Local-energy lower bounds in the ¹S sector of (μ⁻, μ⁻, d)

Particles 1 and 2 are muons of mass 1, and 3 is a deuteron of mass 17.75, idealized as nonrelativistic point charges in continuous space. With ħ, e and the muon's mass set to 1,
H = p₁²/2 + p₂²/2 + p₃²/35.5 − 1/r₁ − 1/r₂ + 1/r₁₂,
where r₁ and r₂ are measured from particle 3 and p₃ = −p₁ − p₂.
The ¹S sector has L = 0, even parity and symmetry in the positions of 1 and 2. Its continuum starts at E∞ = −0.47333333…, the 1s energy of (μ⁻, d), whose reduced mass is about 0.9467. Bound the bottom E₁ of its spectrum from below without knowing any higher level, with gaps relative to |E∞|.

Bounds and the final range are rounded outwards (lower ends down, upper ends up). Gaps come from the printed numbers.

Barta's inequality. Take φ = exp(−S), which needn't be normalizable. Writing ψ = φf gives ⟨H⟩ = ∫ |φ|² Σᵢ|∇ᵢf|²/(2mᵢ) + ⟨Hφ/φ⟩, so E₁ is at least the infimum of the local energy Hφ/φ = V + Σᵢ(ΔᵢS − |∇ᵢS|²)/(2mᵢ). The poles of the potential V cancel if S's slope in each distance is exactly that pair's reduced mass times its attraction, here (71/75) × 1 and −0.5 × 1. That gives S₀ ≈ 0.946667r₁ + 0.946667r₂ − 0.5r₁₂ and, with θᵢ the angle at particle i,
Hφ/φ ≈ −1.1967 + 0.4733 cos θ₁ + 0.4733 cos θ₂ − 0.0505 cos θ₃.
This is least on a straight line, since a stationary triangle would need all three cosines' coefficients to share a strict sign. With particle 1, 2 or 3 in the middle it is −1.2472, −1.2472 or −0.1996, so E₁ ≥ −1.248. Dropping the repulsion and p₃² gives −1, which is better. From above, 154 Hylleraas terms give E₁ ≤ −0.49810.

Cubic corrections. Take S = S₀ + P/(ℓ² + r₁² + r₂²) with ℓ = 3, where the cubic P leaves those slopes unchanged wherever two particles meet. Hφ/φ is concave in P, so the best P solves a convex problem. Its terms were dropped one at a time, always the one least missed on a sample of triangles. The table admits them in the reverse order, and gives the best bound so far:
term added | E₁ ≥ | gap/|E∞|
(r₁ + r₂)(r₁r₂ − r₁₂²) | −1.248 | 1.6
r₁₂² | −0.998 | 1.1
(r₁³ + r₂³) | −0.812 | 0.66
r₁₂³ | −0.799 | 0.64
[r₁r₂(r₁ + r₂ − r₁₂) + r₁₂(r₁² + r₂²)/2] | −0.714 | 0.46
(r₁² + r₂²) | −0.684 | 0.39
With all the terms, ℓ = 0.4 gives −0.8, ℓ = 1 gives −0.748 and ℓ = 8 gives −0.786.

Certificates. Clearing denominators turns Hφ/φ − E into a polynomial of degree 11, and its Bernstein coefficients are checked to be nonnegative on boxes of size and shape that cover all triangles, however large. With P's coefficients rounded, which can cost a little,
P = 0.6r₁₂² − 0.26(r₁ + r₂)(r₁r₂ − r₁₂²) proves E₁ ≥ −1.011;
P = 0.92r₁₂² − 0.36(r₁³ + r₂³) − 0.12(r₁ + r₂)(r₁r₂ − r₁₂²) proves E₁ ≥ −0.815;
P = 0.81(r₁² + r₂²) + 0.56r₁₂² − 0.69(r₁³ + r₂³) − 0.27r₁₂³ − 0.45(r₁ + r₂)(r₁r₂ − r₁₂²) + 0.49[r₁r₂(r₁ + r₂ − r₁₂) + r₁₂(r₁² + r₂²)/2] proves E₁ ≥ −0.686. On a few triangles, the local energy of S₀ compares as follows with that for the last P, whose three parts use the unrounded slopes:
r₁, r₂, r₁₂ | Hφ/φ for S₀ | S's three slopes | V | terms linear in S | quadratic term | Hφ/φ
1, 2, 2 | −0.68 | 0.955, 0.717, −0.168 | −1.000 | 1.093 | −0.645 | −0.552
1, 2, 3 | −0.20 | 1.03, 0.817, −0.185 | −1.17 | 1.29 | −0.56 | −0.44
1, 5, 4 | −1.25 | 0.979, 0.257, −0.0131 | −0.95 | 1.05 | −0.56 | −0.46
1, 5, 6 | −0.20 | 1.07, 0.365, −0.103 | −1.03 | 1.17 | −0.52 | −0.38
3, 4, 5 | −0.53 | 0.738, 0.459, 0.00279 | −0.383 | 0.209 | −0.402 | −0.576
6, 8, 10 | −0.53 | 0.702, 0.359, 0.0246 | −0.19 | 0.08 | −0.35 | −0.46

What holds the cubic bound down at ℓ = 3. The dual optimum (uncertified) is a distribution over the triangles where Hφ/φ is least, here with r₁ ≤ r₂. Each row merges nearby triangles and shows the heaviest:
weight | r₁, r₂, r₁₂
55% | 2.27, 2.27, 3.88
14% | infinitely large, as 1.00 : 1.00 : ≈ 0 (flat)
12% | 0.922, 0.922, ≈ 0 (flat)
11% | ≈ 0, 2.01, 2.01 (flat)
8% | infinitely large, as ≈ 0 : 1.00 : 1.00 (flat)
< 1% | all others

Higher degrees. Take S = S₀ + P/(ℓ² + r₁² + r₂²)ⁿ, with P of degree 2n + 1 and ℓ from a coarse scan:
n | coefficients | ℓ | E₁ ≥ | gap/|E∞| | seconds
1 | 6 | 3 | −0.684 | 0.39 | 0.9
2 | 23 | 3 | −0.5345 | 0.077 | 3
3 | 55 | 3 | −0.50624 | 0.017 | 10
4 | 106 | 3 | −0.49978 | 0.0035 | 70
So −0.49978 ≤ E₁ ≤ −0.49810. The binding energy lies between 0.02476 and 0.02645.